Four estimates tested against bounds for Rydberg atoms with blockade on a cube

The bonds ⟨ij⟩ are 1–2, 1–4, 1–5, 2–3, 2–6, 3–4, 3–7, 4–8, 5–6, 5–8, 6–7, 7–8. Each atom is 0 or 1 (excited, at energy δ), and bonded atoms are never both excited. Each allowed flip has amplitude −g. On which side of the lowest eigenvalue E₀ do the usual estimates from three moments of a state φ fall?
  (a) g = 1; δ = −4; φ is built from a configuration of lowest energy
  (b) g = 2; δ = −1; φ is built from a configuration of lowest energy
  (c) g = 1; δ = −3; φ is built from a configuration of lowest energy

Bounds are rounded outwards (lower ones down, upper ones up), while estimates and Ritz values are rounded to the nearest. Percentages come from the rounded numbers as printed.

(a) No off-diagonal element is positive, so by Perron–Frobenius some ground state is nonnegative and has every symmetry. Up to the site permutations (1 2 3 7 8 5)(4 6), (1 3)(5 7) and (1 6)(4 7), the amplitudes (with their weights) are ψ₁ on 00000000 (1), ψ₂ on 10000000 (8), ψ₃ on 10100000 (12), ψ₄ on 10000010 (4), ψ₅ on 10100100 (8), ψ₆ on 10100101 (2). The weight w counts the configurations that share an amplitude. H is symmetric for the squared norm Σ wψ², and ⟨H⟩ = Σ wψ(Hψ)/Σ wψ². On the amplitudes, H acts as
  (Hψ)₁ = −8ψ₂
  (Hψ)₂ = −ψ₁ − 4ψ₂ − 3ψ₃ − ψ₄
  (Hψ)₃ = −2ψ₂ − 8ψ₃ − 2ψ₅
  (Hψ)₄ = −2ψ₂ − 8ψ₄
  (Hψ)₅ = −3ψ₃ − 12ψ₅ − ψ₆
  (Hψ)₆ = −4ψ₅ − 16ψ₆

φ = (0, 0, 0, 0, 0, 1) has Hφ = (0, 0, 0, 0, −1, −16) and H²φ = (0, 0, 2, 0, 28, 260). Its means of H, H² and H³ are −32/2, 520/2, −8544/2, so its energy is η = −16, with variance σ² = 4 and third central moment κ = 16. In the span of φ and Hφ, the Ritz values are η + y ± √(y² + σ²) with y = κ/(2σ²), here −14 ± √(4 + 4) ≈ −16.828, −11.172, and φ's squared overlap with the lower state is p = [1 + y/√(y² + σ²)]/2 ≈ 0.854.

For any positive ψ, the lowest level is a weighted average of the entry-by-entry ratios Hψ/ψ, as the overlap of ψ with that nonnegative ground state shows. So the least ratio is a lower bound (Barta), while ⟨H⟩ is an upper bound. ψ = (1, 1, 3, 1, 12, 50) gives Hψ = (−8, −15, −50, −10, −203, −848), with ratios of about −8, −15, −16.67, −10, −16.92, −16.96. The least gives E₀ ≥ −16.96, and ⟨H⟩ = (−8 − 120 − 1800 − 40 − 19488 − 84800)/(1 + 8 + 108 + 4 + 1152 + 5000) ≤ −16.9386.

Hence −16.96 ≤ E₀ ≤ −16.9386, a gap of 2.3% of the trial energy's depth below the best unsymmetrized configuration (at −16). Numerically (uncertified) E₀ ≈ −16.9445, so the lower bound has 72% of the slack.

Set against that enclosure, the estimates from φ (with the Ritz values and p unrounded) are
  Weinstein, η − σ: −18.000, below E₀
  Temple, η − σ²/(β − η) with the upper Ritz value for β: −16.828, above E₀
  Davidson, which multiplies the lower Ritz value's gain on η by 2 − p: −16.950, undecided
  connected moments, η − σ⁴/κ: −17.000, below E₀
Temple's formula has returned the lower Ritz value, an upper bound: it needs a β that is at most the second level.

(b) Now
  (Hψ)₁ = −16ψ₂
  (Hψ)₂ = −2ψ₁ − ψ₂ − 6ψ₃ − 2ψ₄
  (Hψ)₃ = −4ψ₂ − 2ψ₃ − 4ψ₅
  (Hψ)₄ = −4ψ₂ − 2ψ₄
  (Hψ)₅ = −6ψ₃ − 3ψ₅ − 2ψ₆
  (Hψ)₆ = −8ψ₅ − 4ψ₆

φ = (0, 0, 0, 0, 0, 1) has Hφ = (0, 0, 0, 0, −2, −4) and H²φ = (0, 0, 8, 0, 14, 32). Its means of H, H² and H³ are −8/2, 64/2, −480/2, so η = −4, with σ² = 16 and κ = 16. The Ritz values are −7/2 ± √(1/4 + 16) ≈ −7.531, 0.531, and p ≈ 0.562.

ψ = (36, 24, 23, 11, 26, 31) gives Hψ = (−384, −256, −246, −118, −278, −332), with ratios of about −10.67, −10.67, −10.70, −10.73, −10.69, −10.71. The least gives E₀ ≥ −118/11 ≥ −10.7273, and ⟨H⟩ = (−13824 − 49152 − 67896 − 5192 − 57824 − 20584)/(1296 + 4608 + 6348 + 484 + 5408 + 1922) ≤ −10.6883.

Hence −10.7273 ≤ E₀ ≤ −10.6883, a gap of 0.58% of the trial energy's depth below the best unsymmetrized configuration (at −4). Numerically E₀ ≈ −10.6884, so the lower bound has over 99% of the slack.

Set against that enclosure, the estimates from φ (with the Ritz values and p unrounded) are
  Weinstein: −8.000, above E₀
  Temple: −7.531, above E₀
  Davidson: −9.078, above E₀
  connected moments: −20.000, below E₀
Weinstein's interval η ± σ always holds some level, but here not the lowest.

(c) Now
  (Hψ)₁ = −8ψ₂
  (Hψ)₂ = −ψ₁ − 3ψ₂ − 3ψ₃ − ψ₄
  (Hψ)₃ = −2ψ₂ − 6ψ₃ − 2ψ₅
  (Hψ)₄ = −2ψ₂ − 6ψ₄
  (Hψ)₅ = −3ψ₃ − 9ψ₅ − ψ₆
  (Hψ)₆ = −4ψ₅ − 12ψ₆

φ = (0, 0, 0, 0, 0, 1) has Hφ = (0, 0, 0, 0, −1, −12) and H²φ = (0, 0, 2, 0, 21, 148). Its means of H, H² and H³ are −24/2, 296/2, −3720/2, so η = −12, with σ² = 4 and κ = 12. The Ritz values are −21/2 ± √(9/4 + 4) ≈ −13.000, −8.000, and p ≈ 0.800.

ψ = (2, 2, 5, 1, 16, 52) gives Hψ = (−16, −24, −66, −10, −211, −688), with ratios of about −8, −12, −13.2, −10, −13.19, −13.23. The least gives E₀ ≥ −172/13 ≥ −13.2308, and ⟨H⟩ = (−32 − 384 − 3960 − 40 − 27008 − 71552)/(4 + 32 + 300 + 4 + 2048 + 5408) ≤ −13.2088.

Hence −13.2308 ≤ E₀ ≤ −13.2088, a gap of 1.8% of the trial energy's depth below the best unsymmetrized configuration (at −12). Numerically E₀ ≈ −13.2124, so the lower bound has 84% of the slack.

Set against that enclosure, the estimates from φ (with the Ritz values and p unrounded) are
  Weinstein: −14.000, below E₀
  Temple: −13.000, above E₀
  Davidson: −13.200, above E₀
  connected moments: −13.333, below E₀